Temple and Lehmann bounds for a Cornell potential with a Gaussian contact term for strangeonium in the p wave

In the continuum in three dimensions, H = −2∇² + V(r), in GeV and GeV⁻¹, for two quarks of mass 0.5, with V(r) = −0.5/r + 0.18r − 0.6e^(−r²). Bound the lowest level E with ℓ = 1, using N-term polynomials in r times r² e^(−0.5r) or in r² times r² e^(−0.05r²) as reduced radial functions. Errors are relative to the kinetic energy.

Bounds are rounded outwards (lower ones down, upper ones up), and Temple's parameter ρ is rounded down. Errors and the gap come from the printed numbers.

Temple's bound, E ≥ ⟨H⟩ − σ²/(ρ − ⟨H⟩) with σ² = ⟨H²⟩ − ⟨H⟩², follows from (H − E)(H − ρ) ≥ 0. It needs a ρ above ⟨H⟩ and no higher than the rest of this sector's spectrum. Interval arithmetic shows V + 4/r² ≥ 3.0111 + 0.0249899752/sinh²(0.094r) − 2.71282872 sech²(0.094r). That Pöschl–Teller potential, a constant plus 2[α²s(s − 1)/sinh²(αr) − α²b(b + 1) sech²(αr)] with α = 0.094, s = 1.79 and b = 11.9, adds 2[−α²(b − s − 2n)²] to that constant for n nodes. It therefore has its second level at 3.0111 + 2[−(0.094·8.11)²] ≈ 1.8488, so take ρ = 1.84. For reference, node counting gives 1.2304481 < E < 1.2304482, with a kinetic energy near 0.495. The tables give the N-term Ritz upper bound, that state's variance and Temple bound, and Lehmann's lower bound. Brackets give errors from the middle of the node count's interval.

For u = r² e^(−0.5r), Hu/u = 3.5/r − 0.5 + 0.18r − 0.6e^(−r²). ⟨1/r⟩ = 1/4 = 0.25, ⟨r⟩ = 5 and ⟨e^(−r²)⟩ ≈ 0.00687769, so ⟨H⟩ ≈ 1.270873. The square is 12.25/r² − 3.5/r + 1.51 − 0.18r + 0.0324r² − 4.2e^(−r²)/r + 0.6e^(−r²) − 0.216r e^(−r²) + 0.36e^(−2r²), so ⟨H²⟩ ≈ 1.02083 − 0.87500 + 1.51000 − 0.90000 + 0.97200 − 0.02582 + 0.00413 − 0.00191 + 0.00064 ≈ 1.70487 and σ² ≈ 0.08975. Temple subtracts 0.08975/0.5691 ≈ 0.1577.
With u normalized and ru added, the matrices of 1, H and H² are S ≈ [[1, 5], [5, 30]], H ≈ [[1.27087, 6.39469], [6.39469, 42.2923]] and G ≈ [[1.70487, 8.28871], [8.28871, 63.2268]]. From the unrounded entries, Ritz's equation is λ² − 3.29434λ + 2.57124 ≈ 0. Lehmann's bound, the best Temple bound in the span, is the root below ρ of det(G − ρH − λ(H − ρS)), here λ² − 5.78449λ + 5.44024 ≈ 0.
N | Ritz | its σ² | its Temple bound | Lehmann
1 | 1.271 (8.2%) | 0.0897 | 1.113 (24%) | 1.113 (24%)
2 | 1.271 (8.2%) | 0.0975 | 1.099 (27%) | 1.182 (9.8%)
3 | 1.2389 (1.7%) | 0.0144 | 1.214 (3.3%) | 1.2248 (1.1%)
4 | 1.2317 (0.25%) | 0.00817 | 1.218 (2.5%) | 1.2258 (0.94%)
6 | 1.23080 (0.071%) | 0.00136 | 1.2285 (0.39%) | 1.22986 (0.12%)
8 | 1.230474 (0.0052%) | 0.000491 | 1.22966 (0.16%) | 1.23017 (0.056%)
At N = 8 (2.3 s), the Ritz state's innermost 1% of probability carries 88% of σ², and its outermost 1% carries 3%. The node count's ρ = 1.865 would take Lehmann's bound to 1.230365 (0.017%).

For u = r² e^(−0.05r²), Hu/u = −0.5/r + 1 + 0.18r − 0.02r² − 0.6e^(−r²). ⟨1/r⟩ = 2√10/(15√π) ≈ 0.2378832, ⟨r⟩ = 8√10/(3√π) ≈ 4.757664, ⟨r²⟩ = 25 and ⟨e^(−r²)⟩ = √11/1331 ≈ 0.002491829, so ⟨H⟩ ≈ 1.235943. The square is 0.25/r² − 1/r + 0.82 + 0.38r − 0.0076r² − 0.0072r³ + 0.0004r⁴ + 0.6e^(−r²)/r − 1.2e^(−r²) − 0.216r e^(−r²) + 0.024r²e^(−r²) + 0.36e^(−2r²), so ⟨H²⟩ ≈ 0.0166667 − 0.2378832 + 0.8200000 + 1.8079124 − 0.1900000 − 1.0276555 + 0.3500000 + 0.0011796 − 0.0029902 − 0.0007721 + 0.0001359 + 0.0001781 ≈ 1.536772 and σ² ≈ 0.009217. Temple subtracts 0.009217/0.6041 ≈ 0.01526.
Adding r²u gives S ≈ [[1, 25], [25, 875]], H ≈ [[1.23594, 30.8092], [30.8092, 1243.78]] and G ≈ [[1.53677, 38.1458], [38.1458, 1859.86]]. From the unrounded entries, Ritz's equation is λ² − 3.139087λ + 2.352146 ≈ 0. Lehmann's is λ² − 3.602019λ + 2.906858 ≈ 0.
N | Ritz | its σ² | its Temple bound | Lehmann
1 | 1.23595 (1.1%) | 0.00922 | 1.2206 (2.0%) | 1.2206 (2.0%)
2 | 1.2359 (1.1%) | 0.00919 | 1.2206 (2.0%) | 1.2206 (2.0%)
3 | 1.23135 (0.18%) | 0.00332 | 1.2258 (0.94%) | 1.2271 (0.68%)
4 | 1.23108 (0.13%) | 0.00273 | 1.2265 (0.80%) | 1.2272 (0.66%)
6 | 1.23068 (0.047%) | 0.00156 | 1.2281 (0.47%) | 1.2284 (0.41%)
8 | 1.23057 (0.025%) | 0.00108 | 1.2287 (0.35%) | 1.2289 (0.31%)
At N = 8 (0.2 s), the Ritz state's innermost 1% of probability carries 73% of σ², and its outermost 1% carries 4%.

With ρ = 1.84, the tables give at best 1.23017 ≤ E ≤ 1.230474, a gap of 0.061%.